Effective mass along ∇x from the ground state's density, in a base-centred orthorhombic lattice with space group Cccm

In the infinite continuum, H = −∇² + (∇²√ρ)/√ρ has ground state √ρ, where

ρ = 1 − 0.15 C₁ + 0.6 C₂
C₁ = cos x cos y
C₂ = sin x sin y cos z

The coordinates are the phases of the reciprocal basis vectors, in which ∇² = ∂x² + 1.5∂y² + 2∂z². For small k along ∇x the lowest band is φ|k|². Bound φ = m/m*, which is also a mean-field condensate's superfluid fraction at this density.

Bounds are rounded outwards (lower ones down, upper ones up). Percentages come from the printed numbers.

For periodic u, the state √ρ exp(iκ(x + u)) has energy κ²J, where J = ⟨ρ|∇(x + u)|²⟩ is a mean over the cell. The best u is exact to order κ², so φ = min J. Subdividing the cell proves 0.39 ≤ ρ ≤ 1.61, so φ ≥ 0.39. By Cauchy–Schwarz, any conserved current also gives a lower bound. A uniform one gives φ ≥ 1/⟨1/ρ⟩ ≥ 0.94, and straight streamlines (Leggett) the mean of each line's harmonic mean, φ ≥ 0.94. At fixed x, ρ averages to 1, so no u(x) improves on φ ≤ 1.

Any u has a residual r = ∇·ρ∇(x + u), and correcting it would lower J by exactly ⟨r (−∇·ρ∇)⁻¹ r⟩. Replacing ρ there by its extremes puts the minimum between J − R/0.39 and J − R/1.61, where R = ⟨r (−∇²)⁻¹ r⟩. These eight waves are needed, with −∇²f = tf:

wave | t | mean square
f₁ = sin x cos y | 2.5 | 1/4
f₂ = cos x sin y cos z | 4.5 | 1/8
f₃ = sin 2x | 4 | 1/2
f₄ = sin 2y cos z | 8 | 1/4
f₅ = sin 2x cos 2y | 10 | 1/4
f₆ = cos 2x sin 2y cos z | 12 | 1/8
f₇ = sin 2x cos 2z | 12 | 1/4
f₈ = sin 2x cos 2y cos 2z | 18 | 1/8

∇x·∇C₁ = −f₁ and ∇x·∇C₂ = f₂. So u = 0 has r = 0.15 f₁ + 0.6 f₂ and R = 0.15²×(1/4)/2.5 + 0.6²×(1/8)/4.5 ≈ 0.01225, giving 0.968 ≤ φ ≤ 0.993. Next vary u in f₁ and f₂.

−∇·(C₁∇f₁) = (1/2) f₃ + (5/4) f₅
−∇·(C₂∇f₁) = (3/4) f₄ − (5/4) f₆
−∇·(C₁∇f₂) = (5/4) f₄ + (7/4) f₆
−∇·(C₂∇f₂) = (1/4) f₃ − (5/8) f₅ + (3/4) f₇ − (9/8) f₈

With coefficients c₁ and c₂, J = 1 − 0.075 c₁ − 0.15 c₂ + 0.625 c₁² + 0.5625 c₂². Near its minimum, u = 0.06 f₁ + 0.13 f₂ has J ≈ 0.987756 and
r = 0.015 f₂ − 0.015 f₃ − 0.002625 f₄ + 0.06 f₅ + 0.079125 f₆ − 0.0585 f₇ + 0.08775 f₈.
Then R ≈ 0.000315 (its largest parts being 29% from f₅, 23% from f₇ and 21% from f₆), so 0.98694 ≤ φ ≤ 0.98757. The best u has the symmetry of ∇x·∇ρ, and all such waves up to a cutoff give:

symmetrized waves in u | J ≤ | φ ≥ | φ ≤ | width/(1 − φ) | time
3 with t ≤ 4.5 | 0.98772 | 0.98696 | 0.98754 | 4.6% | 1 ms
7 with t ≤ 10.5 | 0.98763 | 0.98709 | 0.98750 | 3.3% | 0.9 ms
16 with t ≤ 20.5 | 0.987408 | 0.987383 | 0.987403 | 0.16% | 0.8 ms
38 with t ≤ 36 | 0.9873979 | 0.9873956 | 0.9873974 | 0.014% | 1 ms
85 with t ≤ 62.5 | 0.98739682 | 0.98739675 | 0.98739681 | 0.00048% | 2 ms

So 1.01276405 ≤ m*/m ≤ 1.01276412. Second order in ρ − 1 gives 1 − 0.01225, which is provably too high, by about 2.8% of 1 − φ. Along ∇y, φ lies in [0.9810, 0.9811], so that direction is heavier. Along ∇z, φ lies in [0.9792, 0.9793], so that direction is heavier.

Changing the modulation gives:

ρ | second order | certified φ
1 − 0.075 C₁ + 0.3 C₂ | 0.9969 | [0.9969, 0.9970]
1 + 0.6 C₂ | 0.9900 | [0.9897, 0.9898]
1 − 0.15 C₁ | 0.9978 | [0.9977, 0.9978]